The transverse-field Ising model on a ring of 13 with third-neighbour bonds, at Γ = 1

With Pauli matrices on 13 sites, H = C − Γ Σ Xᵢ and C = Σ J ZᵢZⱼ over 26 bonds:
J = 1 on 1–4, 1–11, 2–5, 2–12, 3–6, 3–13, 4–7, 5–8, 6–9, 7–10, 8–11, 9–12, 10–13
J = −1 on 1–2, 1–13, 2–3, 3–4, 4–5, 5–6, 6–7, 7–8, 8–9, 9–10, 10–11, 11–12, 12–13
Bound the lowest energy E₀.

Bounds are rounded outwards (lower ones down, upper ones up), and the values g(b) are rounded down before they are summed. Errors come from the printed bounds.

C is least, −16, in 26 configurations, such as {1,2,3,7,8,9} down, which frustrates 1–13, 3–4, 6–7, 9–10, 10–13. So −16 − 13×1 = −29 ≤ E₀ ≤ −16. Give each site half of its bonds' energy, of size at most ½Σ|J|. Xᵢ anticommutes with that, so E₀ ≥ −13×√(1² + 2²) ≥ −29.069. That ignores frustration. Sharing out only 0.4C, and bounding the rest by C's minimum, E₀ ≥ −0.6×16 − 13×√(1² + 0.8²) ≥ −26.249.

No off-diagonal element is positive, so E₀ ≥ min Hψ/ψ over configurations, for any ψ > 0 (Barta). Take ψ = r^(C/2) with r = 0.68. If flipping site i raises C by 2bᵢ, then Hψ/ψ = Σ g(bᵢ) with g(b) = −b/2 − 0.68ᵇ, which is at least −2.214 at b = 4, −1.463 at 2, −1 at 0, −1.163 at −2, −2.677 at −4. The worst configuration at each value of C:
C | configurations | down spins of the worst | Hψ/ψ
−16 | 26 | {1,2,3,7,8,9} | 5g(4) + 6g(2) + 2g(0) ≥ −21.848
−12 | 156 | {1,2,3,8,9} | 5g(4) + 4g(2) + 2g(0) + 2g(−2) ≥ −21.248
−8 | 702 | {1,2,3,7,8,10} | 2g(4) + 7g(2) + 2g(0) + g(−2) + g(−4) ≥ −20.509
−4 | 1976 | {1,2,3,6,8,9} | 3g(4) + 3g(2) + 4g(0) + g(−2) + 2g(−4) ≥ −21.548
0 | 2550 | {1,2,4,7,8} | g(4) + 5g(2) + 2g(0) + 3g(−2) + 2g(−4) ≥ −20.372
4 | 1820 | {1,2,4,7,9,10} | g(4) + 2g(2) + 6g(0) + 4g(−4) ≥ −21.848
8 | 754 | {1,3,4,6,9} | 2g(2) + 4g(0) + 4g(−2) + 3g(−4) ≥ −19.609
12 | 208 | {1,3,4,6,9,11} | 6g(0) + 2g(−2) + 5g(−4) ≥ −21.711
So Barta's bound is E₀ ≥ −21.848.

The eigenvector certifies −20.57410 ≤ E₀ ≤ −20.57409. It has mean X ≈ 0.54, and weight ≈ 0.57 on the 26 minima of C. Optimized Barta and Rayleigh bounds, with sizes counted after symmetry, and errors from that upper end relative to the 4.57409 that it gains below −16:
  log ψ ∝ C (1 parameter): −21.844 (28%) and −20.203 (8.1%)
  a weight per bond (2 parameters): −21.566 (22%) and −20.299 (6.0%)
  + ZᵢZⱼ at distance 2 (5 parameters): −20.748 (3.8%) and −20.542 (0.70%)
  + all ZᵢZⱼ (6 parameters): −20.744 (3.7%) and −20.542 (0.70%)
  + any function of each bᵢ (8 parameters): −20.699 (2.7%) and −20.555 (0.42%)
Minimizing ⟨H⟩ subject only to ⟨O†O⟩ ≥ 0 needs no enumeration. It gives −22.633 (45%; 19 moments) with O spanned by 1 and single Paulis, −22.132 (34%; 44 moments) with bond ZZ too and −20.740 (3.6%; 300 moments, 1 s) with all bond strings.

The two simple lower bounds at other fields, each retuned, with wC shared out among the sites and the rest bounded by C's minimum:
Γ | w | anticommutation ≥ | r | Barta ≥ | E₀ ≤
0.25 | 0.1 | −18.57 | 0.48 | −16.92 | −16.66
3 | 1 | −46.88 | 0.851 | −42.91 | −41.28
10 | 1 | −132.58 | 0.9511 | −131.22 | −130.65